Linear HHeH³⁺ along a magnetic field of 4.7e7 T

Nuclei of charges 1, 2 and 1 are fixed on the z axis at −1, 0 and 1, at distances r₁, r₂ and r₃ from the electron. In atomic units the nonrelativistic electron has H = ½(p + A)² − 100 − 1/r₁ − 2/r₂ − 1/r₃, with A = 100(−y, x, 0), so B = 200, and the lowest Landau level is at 0. In the 3D continuum, enclose E, the lowest level with L_z = −3.

Bounds, including those on constants and percentages, are rounded outwards (lower ones down, upper ones up), as are the least and greatest depths. Gaps and percentages come from the printed numbers.

A share 0.049 of p²/2 holds the united charge's level n = 4 at −0.5/0.049, and lowers the Landau level by 400(1 − √0.951) ≈ 9.92, so E ≥ −20.2.

The Landau level n costs 200n. Let Vₙ(z) be the attraction's element between levels 0 and n. A unit charge at the origin has V₀ = 10·[(15 − 18ζ² + 12ζ⁴ − 8ζ⁶)g + 30ζ − 16ζ³ + 8ζ⁵]/48, with ζ = 10·|z| and g = √π exp(ζ²) erfc ζ. That peaks at (5/16)√(100π) ≤ 5.54, where (Vₙ/V₀)² = 1/16, 9/640 and 5/1024 for n = 1, 2, 3, and falls as 1/|z| − 0.02/|z|³. On n ≥ 1, a computed matrix norm gives 1/r ≤ 0.43n√B, so the attraction uses at most 4·0.43/√200 ≤ 0.13 of those levels' cost. Completing the square on them puts E between the lowest levels of the 1D wells V₀ (of all the nuclei) and
  W = V₀ + Y/0.87,  Y = Σ Vₙχₙ over all n ≥ 1.
Freezing z gives χₙ = Vₙ/(200n), and Schur's test allows the smoothed χₙ = (200n + ½p_z²)⁻¹Vₙ. The table's Y is summed from unrounded Vₙ.
z | axial attraction | V₀ | V₁ | V₂ | frozen Y | smoothed Y
0 | ∞ | 13.0 | 2.79 | 1.3 | 0.045 | 0.038
0.5 | 6.67 | 6.24 | 0.187 | 0.014 | 1.8e-4 | 1.9e-4
1 | ∞ | 8.00 | 1.40 | 0.66 | 0.011 | 0.0097
1.05 | 22.4 | 7.65 | 1.23 | 0.53 | 0.0084 | 0.0076
1.1 | 12.3 | 7.00 | 0.900 | 0.32 | 0.0044 | 0.0043
1.2 | 7.12 | 5.71 | 0.424 | 0.096 | 9.2e-4 | 0.0010
1.4 | 4.35 | 4.07 | 0.114 | 0.011 | 6.5e-5 | 7.3e-5
2 | 2.33 | 2.31 | 0.0121 | 2.2e-4 | 7.3e-7 | 7.5e-7
5 | 0.817 | 0.816 | 3.61e-4 | 4.1e-7 | 6.5e-10 | 6.5e-10

The nodes of u″ = −q²u, q² = 2(depth + ε), count the levels below ε. Take ε = −8.72 with the frozen W's greatest depth in each step, and ε = −7.68 with V₀'s least. Start from u′(0) = 0, by symmetry, and carry q and u′/u unrounded.
z | greatest | q | final u′/u | least | q | final u′/u
0 to 0.06 | 13.1 | 2.96 | −0.531 | 12.3 | 3.04 | −0.561
0.06 to 0.09 | 12.4 | 2.71 | −0.765 | 11.6 | 2.80 | −0.810
0.09 to 0.13 | 11.8 | 2.48 | −1.04 | 10.7 | 2.46 | −1.09
0.13 to 0.17 | 10.8 | 2.04 | −1.26 | 9.85 | 2.08 | −1.32
0.17 to 0.22 | 9.88 | 1.52 | −1.47 | 8.89 | 1.56 | −1.54
0.22 to 0.28 | 8.91 | 0.616 | −1.64 | 7.97 | 0.762 | −1.74
0.28 to 0.35 | 7.99 | 1.21i | −1.74 | 7.18 | 1.00i | −1.90
0.35 to 0.5 | 7.2 | 1.74i | −1.73 | 6.24 | 1.70i | −2.05
0.5 to 0.8 | 6.6 | 2.06i | −1.12 | 6.02 | 1.82i | −2.59
0.8 to 1 | 8.03 | 1.17i | −1.09 | 6.58 | 1.48i | −4.35
Beyond 1 the depths 8.02 and 0 add a node if u′/u < −1.18 and −3.92. With 0 and 1 nodes in z > 0, −8.72 ≤ E ≤ −7.68.

With fine steps, and χ₁ to χ_N smoothed and used in the trial f(z)(|0⟩ + Σχₙ|n⟩):
N | lower | upper | gap/binding | seconds
0 | −8.208 | −8.194 | 0.17% | 0.6
1 | −8.2067 | −8.2032 | 0.043% | 0.6
3 | −8.2067 | −8.2041 | 0.032% | 0.6
10 | −8.2067 | −8.2042 | 0.030% | 0.6
40 | −8.2067 | −8.2042 | 0.030% | 0.6
Relative gaps use the electron's binding energy at the best upper bound, 8.2042, or about 223 eV. The adiabatic approximation, which keeps V₀ alone, has its level between −8.1947 and −8.1942. So the fine steps account for a gap of at most 0.0061%, and that approximation misses between 0.11% and 0.16% of the binding. The binding energy is overstated 2.5 times by the shared kinetic energy.

The adiabatic state has ⟨V₀⟩ ≈ 9.25 and √⟨z²⟩ ≈ 0.381 (uncertified), and rms distance from the axis √(8/200) ≈ 0.200.

At spacing R the nuclei repel with (9/2)/R:
R | E from | to | total from | to
0.25 | −12.355 | −12.348 | 5.645 | 5.652
0.5 | −10.419 | −10.415 | −1.419 | −1.415
0.75 | −9.064 | −9.060 | −3.064 | −3.060
1 | −8.207 | −8.204 | −3.707 | −3.704
1.5 | −7.351 | −7.348 | −4.351 | −4.348
2 | −6.974 | −6.970 | −4.724 | −4.720
4 | −6.453 | −6.449 | −5.328 | −5.324
These points don't bracket a minimum. A lone He⁺ with L_z = −3 has its lowest level between −5.949 and −5.947, below every total here.